Rydberg blockade on a 19-site fragment of the body-centred cubic lattice, at detuning Δ = 2

Among 19 atoms, the blockaded pairs are 1–6, 1–7, 2–8, 2–9, 3–6, 3–9, 4–6, 4–7, 5–8, 5–9, 6–11, 6–12, 6–14, 7–12, 7–14, 8–13, 8–15, 9–13, 9–15, 9–16, 10–18, 11–18, 16–19, 17–19. No such pair may be doubly excited. In units of half the Rabi frequency, H = −Σ σˣᵢ − Δk on the allowed configurations, where k counts excited atoms and Δ = 2. Bound the lowest energy E₀.

Bounds, including those on Hψ/ψ, ⟨k⟩ and the cliques' levels, are rounded outwards (lower ones down, upper ones up). Widths come from the printed bounds.

Keeping the blockade only inside the cliques {1}, {2}, {3}, {4}, {5}, {6,11}, {7,12}, {8,15}, {9,16}, {10,18}, {13}, {14}, {17,19} enlarges the space, which can only lower the energy. Each clique is then a superatom whose drive grows as √size, with lowest level −(2 + √(4 + 4×2))/2 > −2.733 and −(2 + √(4 + 4×1))/2 > −2.415, so E₀ ≥ −6×2.733 − 7×2.415 = −33.303.

Off-diagonal elements are ≤ 0, so E₀ ≥ min Hψ/ψ for any ψ > 0 (Barta). The N(k) configurations with k excitations leave at most F(k) atoms free to be excited. Take ψ = 1.72ᵏ. Then Hψ/ψ (last column) is lowest for an excited set that leaves the most free:
k | N | F | −k/1.72 − 2k − 1.72F ≥
0 | 1 | 19 | −32.68
1 | 19 | 17 | −31.83
2 | 147 | 15 | −30.97
3 | 616 | 14 | −31.83
4 | 1591 | 13 | −32.69
5 | 2760 | 11 | −31.83
6 | 3425 | 10 | −32.69
7 | 3149 | 8 | −31.83
8 | 2167 | 7 | −32.7
9 | 1107 | 6 | −33.56
10 | 407 | 4 | −32.7
11 | 101 | 3 | −33.56
12 | 15 | 1 | −32.7
13 | 1 | 0 | −33.56
So this ψ gives E₀ ≥ −33.56. From above, ψ = 2.6ᵏ weights the rows by N×6.76ᵏ, mostly k = 8 (2.1%), k = 9 (7.1%), k = 10 (17.6%), k = 11 (29.6%), k = 12 (29.7%) and k = 13 (13.4%). The unrounded weights give ⟨k⟩ ≥ 11.163, so E₀ ≤ −(2 + 2/2.6)⟨k⟩ ≤ −30.91.

Now let ψ be any function of k. Barta gives E₀ ≥ −33.09 if every ratio r(k) = ψ(k+1)/ψ(k) has F(k)r(k) ≤ 33.09 − 2k − k/r(k−1). Rounding each down:
  r(0) = 33.09/19 → 1.741
  r(1) = (33.09 − 2 − 1/1.741)/17 → 1.795
  r(2) = (33.09 − 4 − 2/1.795)/15 → 1.865
  r(3) = (33.09 − 6 − 3/1.865)/14 → 1.82
  r(4) = (33.09 − 8 − 4/1.82)/13 → 1.76
  r(5) = (33.09 − 10 − 5/1.76)/11 → 1.84
  r(6) = (33.09 − 12 − 6/1.84)/10 → 1.782
  r(7) = (33.09 − 14 − 7/1.782)/8 → 1.895
  r(8) = (33.09 − 16 − 8/1.895)/7 → 1.838
  r(9) = (33.09 − 18 − 9/1.838)/6 → 1.698
  r(10) = (33.09 − 20 − 10/1.698)/4 → 1.8
  r(11) = (33.09 − 22 − 11/1.8)/3 → 1.659
  r(12) = (33.09 − 24 − 12/1.659)/1 → 1.856
and finally 33.09 − 26 − 13/1.856 ≈ 0.086 ≥ 0. This is a tridiagonal eigenproblem with squared off-diagonals (k+1)F(k) = 19, 34, 45, 56, 65, 66, 70, 64, 63, 60, 44, 36, 13. Rayleigh's upper bound replaces F(k) by its mean (k+1)N(k+1)/N(k), giving 19, 2²×147/19 ≈ 30.9, 3²×616/147 ≈ 37.7, 4²×1591/616 ≈ 41.3, 5²×2760/1591 ≈ 43.4, 6²×3425/2760 ≈ 44.7, 7²×3149/3425 ≈ 45.1, 8²×2167/3149 ≈ 44.0, 9²×1107/2167 ≈ 41.4, 10²×407/1107 ≈ 36.8, 11²×101/407 ≈ 30.0, 12²×15/101 ≈ 21.4, 13²×1/15 ≈ 11.3.

Or each excited atom brings its own factor:
atoms | neighbours | factor | true occupation ≈
10, 17 | 10: {18} | 2.27 | 0.85
1, 2, 4, 5, 12, 13, 14, 15 | 1: {6,7} | 2.31 | 0.85
3 | 3: {6,9} | 2.31 | 0.85
11, 16 | 11: {6,18} | 2.27 | 0.85
18, 19 | 18: {10,11} | 0.35 | 0.003
7, 8 | 7: {1,4,12,14} | 0.29 | <0.0001
6, 9 | 6: {1,3,4,11,12,14} | 0.29 | <0.0001
Of the 15,506 configurations, none is worse than the first of these three:
  none excited, all free: −9×2.31 − 4×0.29 − 4×2.27 − 2×0.35 ≥ −31.730
  {18} excited, {1…9,12…17,19} free: −2 − 1/0.35 − 9×2.31 − 4×0.29 − 2×2.27 − 0.35 ≥ −31.698
  {1…5,12,13,14,15} excited, {10,11,16,17,18,19} free: −18 − 9/2.31 − 4×2.27 − 2×0.35 ≥ −31.677
So E₀ ≥ −31.730, against −33.56 with one factor.

Barta's and Rayleigh's bounds, each optimized separately, with parameters counted after symmetry and widths relative to the 5.40127 that driving provably gains below −26:
  ψ(k), from the two tridiagonal eigenvalues (13 parameters): [−33.0838, −30.9137], 40%
  a factor per excited atom (7 parameters, 0.2 s): [−31.6673, −31.4005], 4.9%
  × a function of k (19 parameters, 0.2 s): [−31.5298, −31.4005], 2.4%
  × a factor per free atom (25 parameters, 0.9 s): [−31.4030, −31.4012], 0.033%
  × second-neighbour pair factors (29 parameters, 0.9 s): [−31.40174, −31.40127], 0.0087%
  eigenvector (all 15,506 configurations): [−31.40128, −31.40127]

Elsewhere ψ(k) gives [−4.29, −4.03] at Δ = −4, [−15.38, −12.61] at Δ = 0 and [−260.66, −260.56] at Δ = 20. For large Δ the ends approach −13Δ − 13/Δ and −13Δ − 11.3/Δ.